The best shape of cluster for the spinless model with two repulsions on the chain at n = 1/2

Spinless fermions move on an infinite one-dimensional lattice. The bonds are of two types:
  α: j–(j+1), with t = 1, V = 6
  β (farther pairs): j–(j+2), with t = 0, V = 3
Each site has four bonds.

  H = Σ_bonds [−t T_ij + V q_i q_j],

with T_ij = c†_i c_j + h.c. and q_i = n_i − ½. There are n = 1/2 fermions per site, and e is the ground-state energy per site.

Which of these clusters of nine sites gives the highest lower bound on e?
  (a) 0 1 3 5 7 9 11 13 15
  (b) 0 1 3 5 7 8 10 12 14
  (c) 0 2 3 5 6 8 10 11 13
  (d) 0 1 3 4 5 6 8 10 11
  (e) 0 1 2 3 5 7 9 10 11
  (f) 0 1 3 4 5 6 7 9 10
  (g) 0 1 2 3 4 5 6 8 9
  (h) 0 1 2 3 4 5 6 7 9
  (i) 0 1 2 3 4 5 6 7 8

Bounds are rounded outwards (lower ones down, upper ones up), and a tiny safety margin can shift even round values. Gaps come from the printed numbers.

Averaging a ground state over the lattice's symmetries keeps its energy and gives equivalent terms equal means. So if a cluster operator h has the same total coefficient, for each type of term, as one cell of H, then e = ⟨h⟩, which is at least the lowest level λ of h over all sectors of particle number. Particle–hole symmetry makes a chemical potential unnecessary. A cluster's means refer to the lowest state of h, or to a mixture if there are several. A cell has one α bond and one β bond, so with the sites numbered as listed, equal weights are:
cluster | bonds | shape | weight of a bond (α, β) | of a site
(a) | α 12, β 23 34 45 56 67 78 89 | path | 1, 1/7 | 1/9
(b) | α 12 56, β 23 34 45 67 78 89 | path | 1/2, 1/6 | 1/9
(c) | α 23 45 78, β 12 34 56 67 89 | path | 1/3, 1/5 | 1/9
(d) | α 12 34 45 56 89, β 23 35 46 67 78 | two triangles, five dangling sites | 1/5, 1/5 | 1/9
(e) | α 12 23 34 78 89, β 13 24 45 56 67 79 | three triangles | 1/5, 1/6 | 1/9
(f) | α 12 34 45 56 67 89, β 23 35 46 57 78 | three triangles, four dangling sites | 1/6, 1/5 | 1/9
(g) | α 12 23 34 45 56 67 89, β 13 24 35 46 57 78 | five triangles, two dangling sites | 1/7, 1/6 | 1/9
(h) | α 12 23 34 45 56 67 78, β 13 24 35 46 57 68 89 | six triangles, one dangling site | 1/7, 1/7 | 1/9
(i) | α 12 23 34 45 56 67 78 89, β 13 24 35 46 57 68 79 | seven triangles | 1/8, 1/7 | 1/9

Upper bounds come from trial states. Uncorrelated sites, filled at random, have energy 0. A Hartree–Fock state with about equal densities on all sites gives e ≤ −1.3023. Matrix-product states of bond dimension 16 and 40 give e ≤ −1.3232 and −1.3234. A gap is the distance from a lower bound to −1.3234, relative to the energy 1.3234 gained over the uncorrelated sites.

N lists the particle numbers in one optimal mixture, with uncertified probabilities.
cluster | equal weights | optimized weights | gap | N | seconds
(a) | −3.1486 | −2.7501 | 108% | 2 (0.021), 3 (0.092), 4 (0.385), 5 (0.385), 6 (0.092), 7 (0.021), others (0.004) | 0.2
(b) | −2.9495 | −2.7501 | 108% | 3 (0.08), 4 (0.42), 5 (0.42), 6 (0.08) | 0.1
(c) | −2.7232 | −2.6843 | 103% | 4 (0.50), 5 (0.50) | 0.1
(d) | −2.1492 | −1.4572 | 10% | 2 (0.03), 3 (0.13), 4 (0.34), 5 (0.34), 6 (0.13), 7 (0.03) | 0.4
(e) | −1.9242 | −1.4572 | 10% | 3 (0.25), 4 (0.25), 5 (0.25), 6 (0.25) | 0.3
(f) | −1.8875 | −1.3814 | 4.4% | 2 (0.118), 3 (0.005), 4 (0.377), 5 (0.377), 6 (0.005), 7 (0.118) | 0.3
(g) | −1.6192 | −1.3555 | 2.4% | 3 (0.12), 4 (0.38), 5 (0.38), 6 (0.12) | 0.5
(h) | −1.5179 | −1.3549 | 2.4% | 4 (0.50), 5 (0.50) | 0.5
(i) | −1.4175 | −1.3439 | 1.5% | 4 (0.50), 5 (0.50) | 0.2

Cluster (i) is best either way. Reweighting helps (d) most, by 0.6920.

The weights of (b) round to
  h = −0.56 T_12 − 0.44 T_56 + 3 q_1 q_2 + 3 q_5 q_6 + 1.68 q_2 q_3 + 0.66 q_4 q_5 + 0.66 q_6 q_7.
With 0, 1, 2, … fermions the lowest levels are about 2.25, −0.37, −2.64, −2.750, −2.750, −2.750, −2.750, −2.64, −0.37, 2.25. The proved minimum gives e ≥ −2.7501.

The weights of (h) round to
  h = −0.05 T_12 − 0.08 T_23 − 0.2 T_34 − 0.3 T_45 − 0.21 T_56 − 0.1 T_67 − 0.06 T_78 + 0.21 q_1 q_2 + 0.98 q_2 q_3 + 1.2 q_3 q_4 + 1.02 q_4 q_5 + 1.27 q_5 q_6 + 1.07 q_6 q_7 + 0.25 q_7 q_8 + 0.31 q_1 q_3 + 0.66 q_2 q_4 + 0.49 q_3 q_5 + 0.5 q_4 q_6 + 0.71 q_5 q_7 + 0.34 q_6 q_8 − 0.01 q_8 q_9.
The levels are about 2.25, 0.15, −1.08, −1.335, −1.355, −1.355, −1.335, −1.08, 0.15, 2.25. The proved minimum gives e ≥ −1.3550. A separate certificate, not shown, has less rounded coefficients, and its own minimum over all particle numbers gives −1.3549.

For (i), h is the sum over rows of the coefficient times the average of the operators.
operators | equal share | mean at equal shares (uncertified) | optimized coefficient, rounded
T_ij on α bonds, total −1:
  T_12, T_89 | 1/4 | 0.90 | −0.1
  T_23, T_78 | 1/4 | 0.33 | −0.14
  T_34, T_67 | 1/4 | 0.73 | −0.36
  T_45, T_56 | 1/4 | 0.54 | −0.4
q_i q_j on α bonds, total 6:
  q_1 q_2, q_8 q_9 | 1/4 | −0.22 | 0.46
  q_2 q_3, q_7 q_8 | 1/4 | −0.04 | 1.53
  q_3 q_4, q_6 q_7 | 1/4 | −0.16 | 1.71
  q_4 q_5, q_5 q_6 | 1/4 | −0.10 | 2.3
q_i q_j on β bonds, total 3:
  q_1 q_3, q_7 q_9 | 2/7 | 0.02 | 0.58
  q_2 q_4, q_6 q_8 | 2/7 | −0.02 | 0.88
  q_3 q_5, q_5 q_7 | 2/7 | 0.02 | 0.88
  q_4 q_6 | 1/7 | −0.02 | 0.66
The levels are about 2.25, 0.37, −0.79, −1.26, −1.344, −1.344, −1.26, −0.79, 0.37, 2.25. The proved minimum gives e ≥ −1.3439. Equal weights let ⟨T_12⟩ exceed ⟨T_23⟩ by 0.57, and the optimum brings both to about 0.62.

The gap 0.0205 of (i) splits among the terms of H by the difference of their uncertified means:
term | coefficient per site | mean in the bound | in the best trial state | part of the gap
T_ij on α bonds | −1 | 0.61763 | 0.60215 | 0.0155
q_i q_j on α bonds | 6 | −0.12815 | −0.12783 | 0.0019
q_i q_j on β bonds | 3 | 0.01424 | 0.01524 | 0.0030
These approximate parts add up to 0.0204.

Two shapes can share H, each adding its own λ. Pairing (i) with (a), (b), (c), (d), (e), (f), (g) or (h) gains nothing at this precision.

Result: −1.3439 ≤ e ≤ −1.3234, a gap of 1.5%. The lower bound comes from cluster (i), as worked above. The best mean-field energy found, −1.3023, is too high by 0.0211 to 0.0416.

With V set to zero, the optimized bounds become (a) −1.0001, (b) −1.0001, (c) −1.0001, (d) −0.7072, (e) −0.7072, (f) −0.6667, (g) −0.6533, (h) −0.6533 and (i) −0.6473, so the lead is unchanged.